Order of two Bloch levels at Γ in a rectangular lattice with plane group p2gg

A particle in the infinite continuum has H = −∇² + V, with

V = 0.3 C₁ − 0.2 C₂
C₁ = cos x cos y
C₂ = sin x sin 2y

The coordinates are the phases bᵢ·r of the cell's reciprocal basis, so ∇² = ∂x² + 0.5∂y², with energies in units of ħ²b₁²/2m. Reciprocal vectors G = (h, j) have integer entries, and |G|² = h² + 0.5j².

At Bloch vector k = (0, 0), sector A is even under (x, y) → (−x, −y), and odd under (−x + π, y + π). Sector B is even under (x + π, −y + π), and odd under (−x + π, y + π). Bound their lowest levels, E_A and E_B, and Δ = E_B − E_A.

Bounds are rounded outwards (lower ones down, upper ones up). Percentages, and bounds on Δ for this V, come from the printed numbers.

Term by term V ≥ −(0.3×1 + 0.2×1) = −0.5, and subdividing the cell proves V ≥ v = −0.313.

Sector A has symmetrized waves of kinetic energy 0.5, 1, 1.5, …, of which seven are needed.

function | kinetic energy t | mean square
f₁ = cos y | 0.5 | 1/2
f₂ = cos x | 1 | 1/2
f₃ = sin x sin y | 1.5 | 1/4
f₄ = cos x cos 2y | 3 | 1/4
f₅ = cos 2x cos y | 4.5 | 1/4
f₆ = sin x sin 3y | 5.5 | 1/4
f₇ = sin 2x sin 2y | 6 | 1/4

C₁f₁ = (1/2) f₂ + (1/2) f₄
C₂f₁ = (1/2) f₃ + (1/2) f₆
Vf₁ = 0.15 f₂ − 0.1 f₃ + 0.15 f₄ − 0.1 f₆
C₁f₂ = (1/2) f₁ + (1/2) f₅
C₂f₂ = (1/2) f₇
Vf₂ = 0.15 f₁ + 0.15 f₅ − 0.1 f₇

So f₁ has energy θ = 0.5, and squared couplings (after normalization) w₂ = 0.15² = 0.0225, w₃ = 0.1²/2 = 0.005, w₄ = 0.15²/2 = 0.01125 and w₆ = 0.1²/2 = 0.005. Orthogonal to f₁ and f₂, H ≥ t + v ≥ 1.5 − 0.313 = 1.187. So E = 0.4462 is a lower bound if the Schur complement of H − E on f₁ and f₂ is nonnegative. Each other function lowers that by at most the product of its couplings over t + v − E, which leaves 1/2 × [[a, b], [b, c]], with
a = 0.0538 − 0.005/0.7408 − 0.01125/2.2408 − 0.005/4.7408 ≥ 0.04097
c = 0.5538 − 0.01125/3.7408 − 0.005/5.2408 ≥ 0.54983
b = 0.15
As a > 0 and ac ≥ b², E_A ≥ 0.4462. From above, f₁ + u f₂ has energy (0.5 + 0.3 u + u²)/(1 + u²), and u = −0.28 gives E_A ≤ 0.4585.

Sector B starts at t = 0.5, 1.5, 3, …, of which nine are needed.

function | t | mean square
g₁ = sin y | 0.5 | 1/2
g₂ = sin x cos y | 1.5 | 1/4
g₃ = cos x sin 2y | 3 | 1/4
g₄ = sin 2x | 4 | 1/2
g₅ = cos 2x sin y | 4.5 | 1/4
g₆ = sin 3y | 4.5 | 1/2
g₇ = sin x cos 3y | 5.5 | 1/4
g₈ = sin 2x cos 2y | 6 | 1/4
g₉ = cos 2x sin 3y | 8.5 | 1/4

C₁g₁ = (1/2) g₃
C₂g₁ = (1/2) g₂ − (1/2) g₇
Vg₁ = −0.1 g₂ + 0.15 g₃ + 0.1 g₇
C₁g₂ = (1/4) g₄ + (1/4) g₈
C₂g₂ = (1/4) g₁ − (1/4) g₅ + (1/4) g₆ − (1/4) g₉
Vg₂ = −0.05 g₁ + 0.075 g₄ + 0.05 g₅ − 0.05 g₆ + 0.075 g₈ + 0.05 g₉

Here θ = 0.5, and w₂ = 0.1²/2 = 0.005, w₃ = 0.15²/2 = 0.01125 and w₇ = 0.1²/2 = 0.005. Keeping g₁ and g₂, with E = 0.4888 below 3 − 0.313:
a = 0.0112 − 0.01125/2.1982 − 0.005/4.6982 ≥ 0.00501
c = 0.5056 − 0.005625/3.1982 − 0.00375/3.6982 − 0.0028125/5.1982 − 0.00125/7.6982 ≥ 0.50212
b = −0.05
As a > 0 and ac ≥ b², E_B ≥ 0.4888. From above, g₁ + u g₂ has energy (0.5 − 0.1 u + 0.75 u²)/(1 + 0.5 u²), and u = 0.1 gives E_B ≤ 0.4951.

So far 0.0303 ≤ Δ ≤ 0.0489, which already puts A lower. Now let P project on a sector's n functions of least kinetic energy, listed above or not. Ritz's upper bound ignores the rest. Schur's lower bound keeps the couplings to them, but lowers V to −0.313 among them. Aronszajn's lowers W = V + 0.313 ≥ 0 to WP(PWP)⁻¹PW, and also bounds the second level, which Temple's inequality needs.

sector | n | Ritz (upper) | Schur | Aronszajn | Temple | (upper − best lower)/splitting | time
A | 1 | 0.500 | 0.407 | 0.425 | 0.360 | 184% | 3 ms
A | 3 | 0.4541 | 0.4481 | 0.4482 | 0.4260 | 14% | 3 ms
A | 7 | 0.44883 | 0.44870 | 0.44870 | 0.44772 | 0.32% | 3 ms
A | 17 | 0.44871441 | 0.44871436 | 0.44871436 | 0.44871350 | 0.00012% | 4 ms
B | 1 | 0.500 | 0.486 | 0.487 | 0.470 | 32% | 3 ms
B | 3 | 0.4906 | 0.4894 | 0.4894 | 0.4853 | 2.9% | 3 ms
B | 7 | 0.4895192 | 0.4895146 | 0.4895146 | 0.4894896 | 0.011% | 4 ms
B | 16 | 0.48951489 | 0.48951485 | 0.48951485 | 0.48951439 | 9.8×10⁻⁵% | 3 ms

Hence 0.04080044 ≤ Δ ≤ 0.04080053, and A is lower. Among all the levels at this k (uncertified), E_A is band 2 and E_B is band 3.

First-order perturbation theory gives Δ = 0, missing the splitting. Second order gives 0.5 − 0.0225/0.5 − 0.005/1 − 0.01125/2.5 − 0.005/5 ≈ 0.444500 for A, which is provably too low, by about 10% of |Δ|. For B it gives 0.5 − 0.005/1 − 0.01125/2.5 − 0.005/5 ≈ 0.489500, which is provably too low, by about 0.036% of |Δ|.

With λV in place of V, the two unrounded second-order sums predict Δ ≈ 0.045 λ².

λ | predicted | certified Δ
−1 | 0.0450 | [0.0408, 0.0409]
0.25 | 0.00281 | [0.00279, 0.00280]
0.5 | 0.0113 | [0.0109, 0.0110]
1 | 0.0450 | [0.0408, 0.0409]
2 | 0.180 | [0.132, 0.133]
4 | 0.720 | [0.345, 0.346]